Combining N-representability conditions on a budget: two empty orbitals and four lone pairs of the cation O=[C+]S with its O–C bond stretched to 2.75 Å

The cation CHOS⁺ (SMILES O=[C+]S), with its O–C bond stretched from 1.13 to 2.75 Å. It lies in the xy plane. We keep 8 electrons in 8 localized RHF/cc-pVDZ orbitals, and freeze the other 22. Filled in the mean field: 1 = s(O), 2 = sp(C), 3 = p(O), 4 = pz(O). Empty: 5 = p(C), 6 = p′(O), 7 = outer pz(O), 8 = outer p(O). Outer orbitals lie beyond the valence shells.

H = Σ h_pq E_pq + ½ Σ (pq|rs)(E_pq E_rs − δ_qr E_ps), where E_pq = a_p†a_q + b_p†b_q, and a and b annihilate up and down electrons. Our bounds are for this finite model, defined by these rounded integrals, with h_pq = h_qp, (pq|rs) = (qp|rs) = (rs|pq) and all others zero. Repulsion integrals under 3 were replaced by their mean field. All energies are in millihartree.
h11 = −5394, h22 = −2867, h33 = −4721, h44 = −4722, h55 = −2345, h66 = −4750, h77 = −2966, h88 = −2967, h12 = −20, h16 = −65, h23 = 2, h26 = −130, h35 = 78, h38 = 961, h47 = 961, h56 = 2, h58 = −55
(11|11) = 801, (11|22) = 222, (11|33) = 772, (11|44) = 772, (11|55) = 186, (11|66) = 773, (11|77) = 629, (11|88) = 629, (22|22) = 661, (22|33) = 218, (22|44) = 218, (22|55) = 559, (22|66) = 233, (22|77) = 214, (22|88) = 214, (33|33) = 801, (33|44) = 721, (33|55) = 184, (33|66) = 723, (33|77) = 599, (33|88) = 653, (44|44) = 801, (44|55) = 183, (44|66) = 723, (44|77) = 653, (44|88) = 599, (55|55) = 589, (55|66) = 193, (55|77) = 181, (55|88) = 182, (66|66) = 805, (66|77) = 600, (66|88) = 600, (77|77) = 576, (77|88) = 523, (88|88) = 576
(13|13) = 157, (14|14) = 157, (16|16) = 157, (17|17) = 41, (18|18) = 41, (25|25) = 96, (26|26) = 6, (34|34) = 40, (36|36) = 40, (37|37) = 17, (38|38) = 155, (46|46) = 40, (47|47) = 156, (48|48) = 17, (67|67) = 17, (68|68) = 17, (78|78) = 26
(11|26) = 31, (11|35) = −20, (11|38) = −207, (11|47) = −208, (11|58) = 13, (22|12) = −4, (22|16) = 32, (22|26) = −36, (22|35) = 9, (22|38) = −4, (22|47) = −4, (22|58) = −9, (33|26) = 28, (33|35) = −21, (33|38) = −215, (33|47) = −191, (33|58) = 13, (44|26) = 28, (44|35) = −18, (44|38) = −191, (44|47) = −215, (44|58) = 12, (55|12) = −4, (55|16) = 23, (55|26) = −31, (55|35) = 9, (55|38) = −3, (55|47) = −3, (55|58) = −13, (66|26) = 32, (66|35) = −18, (66|38) = −193, (66|47) = −193, (66|58) = 12, (77|26) = 22, (77|35) = −14, (77|38) = −140, (77|47) = −150, (77|58) = 10, (88|26) = 22, (88|35) = −16, (88|38) = −150, (88|47) = −140, (88|58) = 11
(12|16) = 8, (13|15) = −6, (13|18) = −47, (13|25) = 5, (14|17) = −47, (23|25) = 3, (25|56) = −7, (26|38) = −8, (26|47) = −8, (34|37) = −12, (34|48) = −12, (34|78) = 27, (35|38) = 8, (35|47) = 7, (36|68) = −13, (37|48) = 17, (37|78) = −5, (38|47) = 122, (38|58) = −6, (46|67) = −13, (47|58) = −5, (48|78) = −5

What is the best lower bound on the energy E of the lowest singlet that we can find, if the conditions that we add to P, Q and G may cost 2500 in all? The variational 2-RDM (two-electron reduced density matrix) lower bound, or bootstrap, is a semidefinite program. Its unknowns are the one- and two-body moments (expectation values), and it minimizes ⟨H⟩ under conditions that the true state meets. The moments that it finds, the minimizer, need not be those of any state. They can be taken real, and averaged over spin rotations and the changes of orbitals' signs that leave H unchanged. We start with the sum rules ⟨N⟩ = 8, ⟨E_pq N⟩ = 8⟨E_pq⟩ and ⟨S²⟩ = 0, and with ⟨O†O⟩ ≥ 0 for every O that removes two electrons (the P condition), adds two (Q) or moves one (G).

For orbital 1, say, α1 = a1†a1, β1 = b1†b1, α1′ = 1 − α1, n1 = E11, m1 = 2 − n1, S1 is its spin, and z1, s1 and d1 project on zero, single and double occupation. A configuration lists the number of electrons in each orbital. The upper bound comes from a truncated configuration-interaction (CI) trial state, here multireference CISD (up to two electrons moved from 22220000, 22020200 or 22200200), at −21442.567. Its main configurations, with their weights rounded down, are 22220000 77.8%, 22020200 10.2%, 22200200 8.1%, 20222000 1.9%, 22110011 0.42%, 20022200 0.31%. We build several such states with the help of full CI, which is affordable here, and pick one with a small error. Full CI also guides the search, by showing how much is left to gain. Numbers are computed in floating point unless they are called proved. Proved bounds are rounded outwards. Unproved energies and gains can be off by 1 in their last digit, as we round them so that they add up. Working uses the printed numbers, an expectation value given without working uses the unrounded moments, and a 0 may be a small number rounded.

P, Q and G give −21452.378, which leaves a gap of 9.811. We show a few of the moments, rounded, in units of 10⁻⁴. We mostly pick ones that differ a lot from the trial state's, or that a test below depends on.
moment | meaning | trial state | minimizer
d5 | p(C) doubly occupied | 255 | 326
n5 | electrons in p(C) | 512 | 1744
z1 | s(O) empty | 12 | 33
m2n5 | holes in sp(C) times electrons in p(C) | 1017 | 2009
S1·S4 | spin correlation of s(O) and pz(O) | 0 | 13
S3·S5 | spin correlation of p(O) and p(C) | −1 | −610
E62 | an electron from sp(C) to p′(O) | 41 | 533
Against the trial state, the minimizer changes the terms of H that move no electrons by +8.21. Among the others, it saves most on moving an electron from sp(C) to p′(O) (−4.78), then two electrons from p(O) and pz(O) to outer pz(O) and outer p(O) (−3.30), then a pair from sp(C) to p(C) (−3.29).
With K = n5 + n6 + n7 + n8 electrons excited, ⟨K(K − 1)⟩/⟨K⟩ would be 1 for double excitations alone. It is 1.12 in the trial state and 1.47 in the minimizer, whose excitations come in larger bunches.

Erdahl's T1 condition is ⟨O†O + OO†⟩ ≥ 0 for any sum O of products of three annihilators. The three-body terms cancel. T2 is like T1, but for products of a creator followed by two annihilators. The negative eigenvalues of the whole T1 matrix, over spin orbitals, add up to −2770 in those units, with most weight on products of the orbitals 255 (12%), 466 (7%), 235 (7%) and 256 (6%). Those of T2 add up to −18123, led by 3†25 (6%), 6†35 (6%), 2†34 (5%) and 3†26 (5%).

To find the numbered tests, we scan thousands of simple inequalities at the minimizer, and pick a few that it breaks, favouring short ones with a large estimated gain.

(1) X = α5 + β5 − α2′ takes integer values, so X(X − 1) ≥ 0.
⟨½X(X − 1)⟩ = ⟨α2′ − α2′α5 − α2′β5 + α5β5⟩ = 523 − 496 − 509 + 326 = −156, which is impossible. The trial state gives 1.4.

(2) The spin of s(O) can't pair fully with sp(C) and p(C) at once. They have spin j ≤ 1, and its product with a spin ½ is at least −(j + 1)/2. So S1·(S2 + S5) ≥ −s1.
⟨s1 + S1·S2 + S1·S5⟩ = 3 + (−15) + (−19) = −31, which is impossible. The trial state gives 0.1.

(3) X = n5 + n7 − m2, the electrons in sp(C), p(C) and outer pz(O) less 2, takes integer values, so X² ≥ X.
⟨X⟩ = ⟨n5 + n7 − m2⟩ = 1744 + 113 − 1046 = 811
⟨X²⟩ = ⟨m2 + n5 + n7 + 2 z2 + 2 d5 + 2 d7 − 2 m2n5 − 2 m2n7 + 2 n5n7⟩ = 1046 + 1744 + 113 + 2(364) + 2(326) + 2(42) − 2(2009) − 2(122) + 2(99) = 303
⟨½X(X − 1)⟩ = ½(303) − ½(811) = −254, which is impossible. The trial state gives 28.6.

(4) The spin of pz(O) can couple to s(O) only while that holds one electron, and S1·S4 is −¾ in a singlet and ¼ in a triplet. So S1·S4 ≤ ¼ s1.
⟨¼ s1 − S1·S4⟩ = ¼(3) − 13 = −12.25, which is impossible. The trial state gives 0.1.

Braces limit O to some orbitals. Three sets in braces give the orbitals for each of O's three factors. Doublet or quartet limits O to that spin.
A condition's cost is its number of Lagrange multipliers: one for an equation or inequality, and r(r + 1)/2 for each spin block with r rows, which makes 6304 for P, Q and G. Its least eigenvalue is that of its matrix at the current minimizer, in the moments' units, with a row for each distinct product of operators. Its gain is the rise in the bound when we add it and solve again.
These are the candidates, each tried on its own. Some come from the tests. The others are of types drawn at random, with any orbitals picked from many choices for a large estimated gain, at this minimizer or at the one with another candidate added.
condition | cost | least eigenvalue | gain
(a) (2) alone | 1 | – | 0.288
(b) doublet T1 on {2}{5}{5} | 1 | −156 | 1.797
(c) (4) for every choice of orbitals | 56 | – | 0.420
(d) T2 on {1,2,3,6}†{2}{5,6} | 172 | −203 | 0.372
(e) quartet T2 on {3,4,7,8} | 300 | −15 | 1.153
(f) T2 on {2,4,6}†{2,3}{4,5,6} | 837 | −180 | 0.434
(g) T2 on {2,3,6}†{2,5,6}{3,5,6} | 1074 | −334 | 0.929
(h) quartet T1 | 1596 | −26 | 0.208

Do the gains add? We try some pairs.
conditions | cost | sum of their gains | gain together
(a) and (e) | 301 | 1.441 | 1.341
(b) and (c) | 57 | 2.217 | 2.236
(c) and (d) | 228 | 0.792 | 0.854
(c) and (e) | 356 | 1.573 | 1.387
(c) and (h) | 1652 | 0.628 | 0.680
(d) and (e) | 472 | 1.525 | 1.492
(d) and (g) | 1246 | 1.301 | 0.953
(d) and (h) | 1768 | 0.580 | 0.571
(e) and (f) | 1137 | 1.587 | 1.603
(e) and (g) | 1374 | 2.082 | 2.116
(f) and (g) | 1911 | 1.363 | 1.335
(f) and (h) | 2433 | 0.642 | 0.594
Of these pairs, (d) and (g) overlap most, by 0.348. (c) and (d) help each other most, by 0.062.

These are all the combinations that fit the budget and leave no room for another candidate.
conditions | cost | sum of their gains | gain together
(a), (b), (c), (d), (e), (f) and (g) | 2441 | 5.393 | 4.128
(a), (b), (c), (d), (e) and (h) | 2126 | 4.238 | 3.790
(a), (b), (c), (f) and (h) | 2491 | 3.147 | 2.787
We keep (a), (b), (c), (d), (e), (f) and (g). Adding up the separate gains would have made the same choice.

The gap is now 5.683. What is still wrong with the minimizer?
moment | meaning | trial state | minimizer
n6 | electrons in p′(O) | 3848 | 4720
m2n5 | holes in sp(C) times electrons in p(C) | 1017 | 1331
n5n6 | electrons in p(C) times electrons in p′(O) | 228 | 1070
S6·S7 | spin correlation of p′(O) and outer pz(O) | 0 | −29
E83E74 | electrons from p(O) to outer p(O) and from pz(O) to outer pz(O) | −1123 | −1304
Against the trial state, the minimizer changes the terms of H that move no electrons by +7.19. Among the others, it saves most on moving two electrons from p(O) and pz(O) to outer pz(O) and outer p(O) (−4.25), then a pair from sp(C) to p(C) (−2.39), then an electron from sp(C) to p′(O) (−1.48).
⟨K(K − 1)⟩/⟨K⟩ is 1.41, against 1.12 in the trial state.

The negative eigenvalues of T1 add up to −618, led by 178 (11%), 256 (6%), 157 (6%) and 348 (6%). Those of T2 add up to −2744, led by 4†25 (4%), 4†17 (4%), 3†17 (3%) and 3†18 (2%).

(5) X = α5 + β5 + α7 − α2′ − β2′ takes integer values, so X(X − 1) ≥ 0.
⟨½X(X − 1)⟩ = ⟨α2′ + β2′ + α2′β2′ − α2′α5 − β2′α5 − α2′β5 − β2′β5 − α2′α7 − β2′α7 + α5β5 + α5α7 + β5α7⟩ = 354 + 354 + 299 − 326 − 339 − 339 − 326 − 14 − 22 + 311 + 17 + 9 = −22, which is impossible. The trial state gives 1.1.

(6) W = 2 S4·S7 + S6·S7 vanishes unless outer pz(O) has an unpaired electron. If only orbital 4 has one too, W ≥ −3/2, and if only 6 has, W ≥ −¾. If both have, W is ¾ in the quartet and −¾ ± ½√3 in the doublets. So, rounding down, W ≥ −(13/8) s7.
⟨(13/8) s7 + 2 S4·S7 + S6·S7⟩ = (13/8)(49) + 2(−34) + (−29) ≈ −17.4, which is impossible. The trial state gives 8.5.

T2′ extends T2 by letting each of its two squares add its own single annihilators, on any of the same orbitals, to O.
Leaving out each addition in turn would lose 0.013, 1.375, 0.027, 0.036, 1.037, 0.180 and 0.415. For comparison, P, Q and G would leave 6.089 with all of T1 at a cost of 15792, or 1.742 with all of T2′ at a cost of 164856.

For the conditions that we kept, the Lagrange multipliers write H as a constant plus terms with nonnegative expectation values (a sum-of-squares certificate, too long to print). Rounding them and the trial state, checking in exact arithmetic and rounding the result outwards proves −21448.251 ≤ E ≤ −21442.567.
Evaluating the certificate in the trial state shows where the remaining gap is, rounded so as to add up: 0.769 in P, 0.992 in Q, 3.418 in G, 0.002 in (2), 0.041 in doublet T1 on {2}{5}{5}, 0.056 in (4) for every choice of orbitals, 0.008 in T2 on {1,2,3,6}†{2}{5,6}, 0.099 in quartet T2 on {3,4,7,8}, 0.088 in T2 on {2,4,6}†{2,3}{4,5,6} and 0.210 in T2 on {2,3,6}†{2,5,6}{3,5,6}. Full CI gives −21443.943, so 1.376 of the gap is the trial state's own error.